A sum of squares for the Hubbard model on a tree of five sites

The operator cᵢσ removes an electron of spin σ, with nᵢσ = c†ᵢσcᵢσ and nᵢ = nᵢ↑ + nᵢ↓. Summing over both spins, over all sites and over the bonds 1–2, 2–3, 2–4, 4–5, H = −Σ t(c†ᵢσcⱼσ + h.c.) + Σ U nᵢ↑nᵢ↓. There are N particles. Enclose the lowest eigenvalue E₀ for
  t = 3 on 1–2, 2–3 and 1 elsewhere; U = 2; N = 5

Bounds are rounded outwards (lower ones down, upper ones up). Unless stated otherwise, percentages come from the rounded numbers as printed.

The aim is to write the energy as a constant plus squares A†A, whose means cannot be negative. H is unchanged by complex conjugation, ↑ ↔ ↓ and the site permutation (1 3). Average the ground state over the group that these generate, and write ≃ between operators that then have equal means. Then H ≃ −24c†₁↑c₂↑ − 4c†₂↑c₄↑ − 4c†₄↑c₅↑ + 4n₁↑n₁↓ + 2n₂↑n₂↓ + 2n₄↑n₄↓ + 2n₅↑n₅↓. Take
  A₁ = 3c₁↑ − 4c₂↑ + 3c₃↑ + c₄↑
    A₁†A₁ = 9n₁↑ + 16n₂↑ + 9n₃↑ + n₄↑ − (12c†₁↑c₂↑ − 9c†₁↑c₃↑ − 3c†₁↑c₄↑ + 12c†₂↑c₃↑ + 4c†₂↑c₄↑ − 3c†₃↑c₄↑ + h.c.) ≃ 18n₁↑ + 16n₂↑ + n₄↑ − 48c†₁↑c₂↑ + 18c†₁↑c₃↑ + 12c†₁↑c₄↑ − 8c†₂↑c₄↑
  A₂ = 3c†₁↑ + 4c†₂↑ + 3c†₃↑ + c†₄↑
    A₂†A₂ = 35 − 9n₁↑ − 16n₂↑ − 9n₃↑ − n₄↑ − (12c†₁↑c₂↑ + 9c†₁↑c₃↑ + 3c†₁↑c₄↑ + 12c†₂↑c₃↑ + 4c†₂↑c₄↑ + 3c†₃↑c₄↑ + h.c.) ≃ 35 − 18n₁↑ − 16n₂↑ − n₄↑ − 48c†₁↑c₂↑ − 18c†₁↑c₃↑ − 12c†₁↑c₄↑ − 8c†₂↑c₄↑
  A₃ = 2n₄↑ + 2n₄↓ − 4n₅↑ − 3c†₄↑c₅↑ − c†₄↓c₅↓ + 4c†₅↑c₄↑ + 2n₄↑n₄↓ − 3n₅↑n₅↓
    A₃†A₃ = 20n₄↑ + 4n₄↓ + 25n₅↑ + n₅↓ + 28n₄↑n₄↓ − 41n₄↑n₅↑ − 16n₄↓n₅↑ − n₄↓n₅↓ + 33n₅↑n₅↓ − 16n₄↑n₄↓n₅↑ − 12n₄↑n₅↑n₅↓ − 12n₄↓n₅↑n₅↓ − 12n₄↑n₄↓n₅↑n₅↓ − (22c†₄↑c₅↑ + 2c†₄↓c₅↓ + 4n₄↑c†₄↓c₅↓ + 4n₄↓c†₄↑c₅↑ − 4n₅↑c†₄↓c₅↓ + 12n₅↓c†₄↑c₅↑ + 4c†₄↑c†₄↓c₅↓c₅↑ + 3c†₄↑c†₅↓c₅↑c₄↓ + h.c.) ≃ 24n₄↑ + 26n₅↑ − 48c†₄↑c₅↑ + 28n₄↑n₄↓ − 42n₄↑n₅↑ − 16n₄↑n₅↓ + 33n₅↑n₅↓ − 16n₄↑c†₄↓c₅↓ − 16n₅↑c†₄↓c₅↓ − 8c†₄↑c†₄↓c₅↓c₅↑ − 6c†₄↑c†₅↓c₅↑c₄↓ − 16n₄↑n₄↓n₅↑ − 24n₄↑n₅↑n₅↓ − 12n₄↑n₄↓n₅↑n₅↓
  A₄ = c†₄↑c†₄↓ + 2c†₄↑c†₅↓ + c†₅↑c†₅↓ (a Q condition, as squares of pairs c†c† are called)
    A₄†A₄ = 6 − 5n₄↑ − n₄↓ − n₅↑ − 5n₅↓ + n₄↑n₄↓ + 4n₄↑n₅↓ + n₅↑n₅↓ − (2c†₄↑c₅↑ + 2c†₄↓c₅↓ − 2n₄↑c†₄↓c₅↓ − 2n₅↓c†₄↑c₅↑ − c†₄↑c†₄↓c₅↓c₅↑ + h.c.) ≃ 6 − 6n₄↑ − 6n₅↑ − 8c†₄↑c₅↑ + n₄↑n₄↓ + 4n₄↑n₅↓ + n₅↑n₅↓ + 4n₄↑c†₄↓c₅↓ + 4n₅↑c†₄↓c₅↓ + 2c†₄↑c†₄↓c₅↓c₅↑
Let W = 5A₁†A₁ + 5A₂†A₂ + A₃†A₃ + 4A₄†A₄, and compare it with the energy term by term:
operator | coefficient in W | in 20H
c†₁↑c₂↑ | 5·(−48) + 5·(−48) = −480 | −480
c†₂↑c₄↑ | 5·(−8) + 5·(−8) = −80 | −80
c†₄↑c₅↑ | −48 + 4·(−8) = −80 | −80
n₁↑n₁↓ | 0 | 80
n₂↑n₂↓ | 0 | 40
n₄↑n₄↓ | 28 + 4 = 32 | 40
n₅↑n₅↓ | 33 + 4 = 37 | 40
n₁↑ | 5·18 + 5·(−18) = 0 | 0
c†₁↑c₃↑ | 5·18 + 5·(−18) = 0 | 0
c†₁↑c₄↑ | 5·12 + 5·(−12) = 0 | 0
n₂↑ | 5·16 + 5·(−16) = 0 | 0
n₄↑ | 5 + 5·(−1) + 24 + 4·(−6) = 0 | 0
n₄↑n₅↑ | −42 | 0
n₄↑c†₄↓c₅↓ | −16 + 4·4 = 0 | 0
n₄↑n₅↑n₅↓ | −24 | 0
n₄↑n₅↓ | −16 + 4·4 = 0 | 0
n₅↑ | 26 + 4·(−6) = 2 | 0
n₅↑c†₄↓c₅↓ | −16 + 4·4 = 0 | 0
n₄↑n₄↓n₅↑ | −16 | 0
c†₄↑c†₅↓c₅↑c₄↓ | −6 | 0
c†₄↑c†₄↓c₅↓c₅↑ | −8 + 4·2 = 0 | 0
n₄↑n₄↓n₅↑n₅↓ | −12 | 0
1 | 5·35 + 4·6 = 199 | 0
So 20H ≃ W − 199 − 2n₅↑ + 80n₁↑n₁↓ + 40n₂↑n₂↓ + 8n₄↑n₄↓ + 42n₄↑n₅↑ + 3n₅↑n₅↓ + 6c†₄↑c†₅↓c₅↑c₄↓ + 16n₄↑n₄↓n₅↑ + 24n₄↑n₅↑n₅↓ + 12n₄↑n₄↓n₅↑n₅↓. As ⟨W⟩ ≥ 0 and products of n's have means in [0, 1] and the other terms in [−½, ½], E₀ ≥ (−199 − 2 − 3)/20 = −51/5 = −10.2.

For an upper bound, take the product (unnormalized; a ket lists its sites' occupations 0, ↑, ↓ or 2, and its own creation operators stand in the order of those sites, ↑ before ↓):
  2|2↑0⟩ + 3|20↑⟩ − 3|↑20⟩ − 3|↑↑↓⟩ + 5|↑↓↑⟩ − 3|↑02⟩ − 2|↓↑↑⟩ + 3|02↑⟩ − 2|0↑2⟩ on sites 1, 2 and 3, with ⟨c†₁↑c₂↑⟩ = ⟨c†₁↓c₂↓⟩ = 27/82, ⟨c†₂↑c₃↑⟩ = ⟨c†₂↓c₃↓⟩ = 15/41, ⟨n₁↑n₁↓⟩ = ⟨n₃↑n₃↓⟩ = 13/82, ⟨n₂↑n₂↓⟩ = 9/41
  2|20⟩ + 3|↑↓⟩ − 3|↓↑⟩ + 2|02⟩ on sites 4 and 5, with ⟨c†₄↑c₅↑⟩ = ⟨c†₄↓c₅↓⟩ = 6/13, ⟨n₄↑n₄↓⟩ = ⟨n₅↑n₅↓⟩ = 2/13
The blocks are created one after another. Between two of them, hopping has mean 0, and densities are independent. This gives −12·(27/82) − 12·(15/41) − 4·(6/13) = −5430/533 from the hopping and 4·(13/82) + 2·(9/41) + 4·(2/13) = 900/533 from the interaction. So ⟨H⟩ = −4530/533 ≤ −8.4990.

Hence −10.2 ≤ E₀ ≤ −8.4990, a gap of 17% of the energy that the trial state gains by hopping (10.188). Numerically (uncertified) E₀ ≈ −8.7300, so the lower bound has 86% of the slack. Of the unrounded lower bound's slack in the ground state, in shares rounded to add up, the squares in turn hold 4%, 4%, 1%, 3%, and the leftover terms 88%.